A moment bootstrap for the Hubbard model on a two-dimensional net with triangles, 8-rings and three sites per cell at n = 3/2

Spin-½ electrons move on an infinite two-dimensional lattice with sites A, B and C in each cell. Each cell's bonds, with the far end's cell offset in brackets, are of three types:
  α: A–B, B–C
  β: A–C
  γ: C–C(1,0), A–A(1,1)
Coordination numbers are 4 for A and C, and 2 for B.

  H = −Σ_bonds t T_ij + Σ_sites U d_i,

with T_ij = Σ_σ (c†_iσ c_jσ + h.c.), n_i = n_i↑ + n_i↓ and d_i = n_i↑ n_i↓. Here t = 1 and U = 4. There are n = 3/2 electrons per site, or 9/2 per cell, and e is the ground-state energy per site. Which families of operators raise the lower bound on e most?

Bounds on e are rounded outwards (lower ones down, upper ones up). Gaps and percentages come from the rounded bounds.

For any operators O_a, the matrix ⟨O_a† O_b⟩ is positive semidefinite. The expectation values (moments) of a ground state averaged over the symmetries of H obey this. So the least energy of all symmetric moments that do, and that have the given density, is a lower bound, which a sum of squares certifies. Sites are named by position, so B10 is site B of cell (1,0). The equations of motion
  [c↑(A11), H] = −[c↑(A00) + c↑(B11) + c↑(C11) + c↑(A22)] + 4 n↓(A11) c↑(A11),
  [c↑(B00), H] = −[c↑(A00) + c↑(C00)] + 4 n↓(B00) c↑(B00)
suggest which O to try.

Positive density matrices on single bonds, kept throughout, give e ≥ 0.3327. At that optimum the amplitudes g = ⟨c†_i↑ c_j↑⟩ around site A have Σg² = 0.2450² + 3 × 0.2573² ≈ 0.259, above Pauli's limit ⟨n↑⟩(1 − ⟨n↑⟩) = 0.7416 × 0.2584 ≈ 0.192. Operators are taken from windows: those of radius 0 to 2, counted in bonds, around the sites A00 A11 hold 2, 8 and 18 sites. Taking as O every c_i and c†_i in the largest window gives 0.9028. That optimum has Σg² = 0.108² + 0.136² + 2 × 0.240² ≈ 0.145. The site is empty, spin up, spin down or doubly occupied with probabilities 0.0048, 0.3000, 0.3000 and 0.3952, for which Cauchy–Schwarz allows 0.3000(√0.0048 + √0.3952)² ≈ 0.146. Adding b_iσ = (2n_i,−σ − 1)c_iσ gives 0.9997. With windows of radius 0, 1 and 2 this bound is 0.3327, 0.9650 and 0.9997.

Upper bounds come from trial states. Uncorrelated sites, filled at random so as to minimize just the on-site terms, have energy 2. A Hartree–Fock state in a tripled cell (local spins up to 0.18, hardly any net spin) gives e ≤ 1.1732. Separate strips holding 14/15 of the bonds, in matrix-product states of bond dimension 50, give e ≤ 1.2229. A gap is the distance from a lower bound to 1.1732, relative to the energy 2 − 1.1732 = 0.8268 gained over the uncorrelated sites.

Each round now tries every remaining family and keeps the best. One-site operators fill the window of radius 2, and the others that of radius 1, which has 9 bonds. Here a pair i, j is a bond; a triple i, j, k is any three connected sites; l is two bonds from i; ñ_i = n_i − 1; S is the spin. Adjoints and all spin components are included. The 4-site ρ is the density matrix of the sites A00 B00 C00 C10. A ground state also has ⟨[H, O]⟩ = 0, which is tried for number-conserving O of low degree whose equation needs no new moments. Trials above a size limit were skipped. Each entry is the rise of the rounded lower bound, in percent of the distance 0.1735 from 0.9997 to the upper bound, and 0 stands for anything under 0.05.
family | new moments at first | round 1 | round 2 | round 3 | round 4 | round 5
{n_i, n_i², S_i, c†_i c_j} | 297 | 3.6 | 0.5 | 0.7 | 0.1 | 0
{c_i c_i, c_i c_j} | 98 | 0 | 0 | 1.0 | 0.2 | 0
ñ_i c_j | 200 | 13.4 | 1.4 | 1.8 | kept | kept
S_i c_j | 241 | 24.3 | kept | kept | kept | kept
c†_i c_j c_j | 201 | 2.5 | 1.6 | kept | kept | kept
S_i S_j | 41 | 0 | 0 | 0 | 0 | 0
ñ_i ñ_j | 19 | 0 | 0 | 0 | 0 | 0
{c†_i b_j, b†_i b_j} | 415 | 2.5 | 0 | 0 | 0 | 0
S_i b_j | 241 | 13.8 | 1.1 | 0.8 | 0.5 | 0.3
c†_i c_j c_k | 1302 | 7.3 | not tried | not tried | not tried | not tried
S_i S_l | 58 | 0 | 0 | 0 | 0 | 0
4-site ρ | 862 | 5.8 | 0.9 | 1.5 | not tried | not tried
⟨[H, O]⟩ = 0 | 0 | 4.4 | 0.6 | 1.1 | 1.1 | kept
Once c†_i c_j c_j is in, the gain from {c_i c_i, c_i c_j} grows from 0% to 1.0%. Most of what S_i b_j offered in round 1 is also supplied by S_i c_j. Most of what ñ_i c_j offered in round 1 is also supplied by S_i c_j.

In the ladder each row adds to those above it. The last columns are some uncertified means at one optimum. Sums and limits use their unrounded values.
added | moments | largest matrix | seconds for this solve alone | lower bound | gap | d_i on A and C | d_i on B | T_ij on α | T_ij on β | T_ij on γ | Σg² | its Cauchy–Schwarz limit
bonds only | 30 | 4 | <0.1 | 0.3327 | 102% | 0.489 | 0.534 | 0.980 | 1.029 | 1.029 | 0.259 | 0.151
c_i | 59 | 18 | <0.1 | 0.9028 | 33% | 0.395 | 0.719 | 0.433 | 0.544 | 0.960 | 0.145 | 0.146
b_i | 132 | 36 | <0.1 | 0.9997 | 21% | 0.426 | 0.670 | 0.486 | 0.416 | 0.849 | 0.116 | 0.160
S_i c_j | 373 | 54 | 0.3 | 1.0419 | 16% | 0.437 | 0.686 | 0.477 | 0.431 | 0.865 | 0.119 | 0.185
c†_i c_j c_j | 646 | 72 | 0.4 | 1.0447 | 16% | 0.438 | 0.686 | 0.474 | 0.430 | 0.867 | 0.120 | 0.185
ñ_i c_j | 990 | 90 | 1 | 1.0478 | 15% | 0.441 | 0.681 | 0.475 | 0.426 | 0.865 | 0.119 | 0.186
⟨[H, O]⟩ = 0 | 990 | 90 | 1 | 1.0497 | 15% | 0.435 | 0.697 | 0.473 | 0.415 | 0.880 | 0.122 | 0.188
S_i b_j | 1520 | 108 | 3 | 1.0503 | 15% | 0.436 | 0.697 | 0.473 | 0.418 | 0.880 | 0.122 | 0.189

From the bound 1.0503 after round 5, leaving out c_i costs 0.0850; b_i costs 0.0291; S_i c_j costs 0.0117; c†_i c_j c_j costs 0.0040; ñ_i c_j costs 0.0026; ⟨[H, O]⟩ = 0 costs 0.0016; S_i b_j costs 0.0006.

The gap 0.1229 of the best bound splits among the terms of H by the difference of their uncertified means:
term | coefficient per site | mean in the bound | in the best trial state | part of the gap
d_i on A and C | 8/3 | 0.4360 | 0.5009 | 0.173
d_i on B | 4/3 | 0.6968 | 0.6159 | −0.108
T_ij on α bonds | −2/3 | 0.4726 | 0.5086 | −0.024
T_ij on β bonds | −1/3 | 0.4178 | 0.3766 | 0.014
T_ij on γ bonds | −2/3 | 0.8804 | 0.7786 | 0.068

Result: 1.0503 ≤ e ≤ 1.1732, a gap of 15%.